Ground state of 14 particles with the Yukawa repulsion exp(−r)/r on a cone

14 identical classical particles lie on the cone z = ρ, ρ ≤ 1 (ρ is the distance from the z axis). Each of the 91 pairs adds v = exp(−r)/r, with r the straight-line distance. Enclose the lowest energy E₀ over all configurations.

Bounds, including the cost of any other n, are rounded outwards (lower ones down, upper ones up). Gaps come from the printed bounds, and shares of the gap are rounded so that they add up.

The tangent in r² at r = 1.47 gives v ≥ 0.34958 − 0.089393r² (rounded outwards). All points lie in a ball of squared radius 1, so Σ_pairs r² ≤ 196, and E₀ ≥ 14.2. A regular 14-gon at ρ = 1 has the distances 0.445, 0.868, 1.247, 1.564, 1.802, 1.95, 2. Unrounded, they give v = 1.44, 0.484, 0.230, 0.134, 0.0916, 0.0730, 0.0677, so E₀ ≤ 34.82.

The best of 600 numerical descents (point group Cs), with its particles grouped by place on the meridian, and with distances and energies from the unrounded positions:
particles | ρ | z | azimuths φ (°) | nearest r | Σv within
1 | 0 | 0 | – | 0.624 | 0
2 | 0.441 | 0.441 | 138 318 | 0.624 | 0.4694
11 | 1 | 1 | 0 32 64 97 130 164 196 228 260 293 327 | 0.55 to 0.57 | 17.9247
Pairs between rows add 1.7190 (1 with 2), 1.8910 (1 with 3), 6.4133 (2 with 3). The total, verified and rounded up, gives E₀ ≤ 28.4174.

Let K(x, x′) = Σ_m K_m(s, s′) cos m(φ − φ′), s being the place on the meridian. If each K_m is a positive semidefinite form in a few functions of s, then Σ_ij K, with i = j included, is a sum of squares. Subtracting it and sharing the one-body terms among the pairs gives E₀ ≥ 91 min [v − 2K(x, x′) + W(x) + W(x′)] with W = −K(x, x)/13. With functions adapted to the trial configuration above, a semidefinite program picks K at sampled positions, and the minimum is then bounded rigorously on small cells that cover all positions. Its dual, the relaxed optimum, is a pair distribution that no configuration need have. The table gives its (uncertified) particle count and mean z in zones cut midway between the rows above. Gaps are relative to 14a|v′(a)| = 22.3, with a = 0.560 the median nearest distance.
functions for m = 0, 1, … | relaxed optimum | lower bound | gap | seconds
3 2 1 | 1.01 at ≈0, 0.02 at 0.51, 12.97 at 1 | 19.81 | 39% | 5.4
4 3 2 1 1 | 1.26 at ≈0, 0.58 at 0.48, 12.16 at 1 | 25.90 | 11% | 5.5
6 4 3 3 2 1 1 1 | 1 at ≈0, 2.21 at 0.46, 10.79 at 1 | 28.152 | 1.2% | 6.3
8 6 5 4 4 3 3 2 1 1 1 1 | 1 at ≈0, 2.41 at 0.46, 10.59 at 1 | 28.3483 | 0.31% | 7.1
10 8 8 7 6 5 5 4 4 3 3 2 2 1 1 1 | 1 at ≈0, 2.4 at 0.46, 10.6 at 1 | 28.3524 | 0.29% | 9.1

A harmonic costs nothing on a thin ring where its own sum vanishes. On the trial's largest row, the unrounded angles give Σ_ij cos m(φ − φ′) = 3×10⁻⁷, 0.02, 1×10⁻⁶, 0.0006, 4×10⁻⁵, 3×10⁻⁵, 0.004, 5×10⁻⁶, 0.42, 4×10⁻⁵, 119.71, 5×10⁻⁵, 0.91, 4×10⁻⁵ for m = 1 to 14. Of the best kernel's gap of 0.0650 (with shares from unrounded values), 61% is the trial's Σ_ij K, led by m = 0 (43%), m = 4 (13%) and m = 2 (3%). Passing from sampled positions to whole cells loses 6%, and the rest is pairs above the minimum.

The number n of particles with z < 0.71875 is 3 in the trial and 3.4 in the best kernel's relaxed optimum. Once n is fixed, pairs with two, one or no particles there can have separate minima. For n = 3 a new kernel gives 3 × 0.2050295 + 33 × 0.3059476 + 55 × 0.3217788 ≥ 28.4091. One more kernel is made for n = 0 to 2 together and one for n = 4 to 14 together (25 s in all), and each n takes the best bound from any kernel, the earlier ones included:
n | E, at least
0 | 30.1771
1 | 29.8601
2 | 29.1226
3 | 28.4091
4 | 28.4412
5 | 28.7814
6 to 14 | 29.1540
Every ground state thus has n = 3, and any other n costs at least 0.023 more. In all, 28.4091 ≤ E₀ ≤ 28.4174, a gap of 0.037% against the tangent's 64%.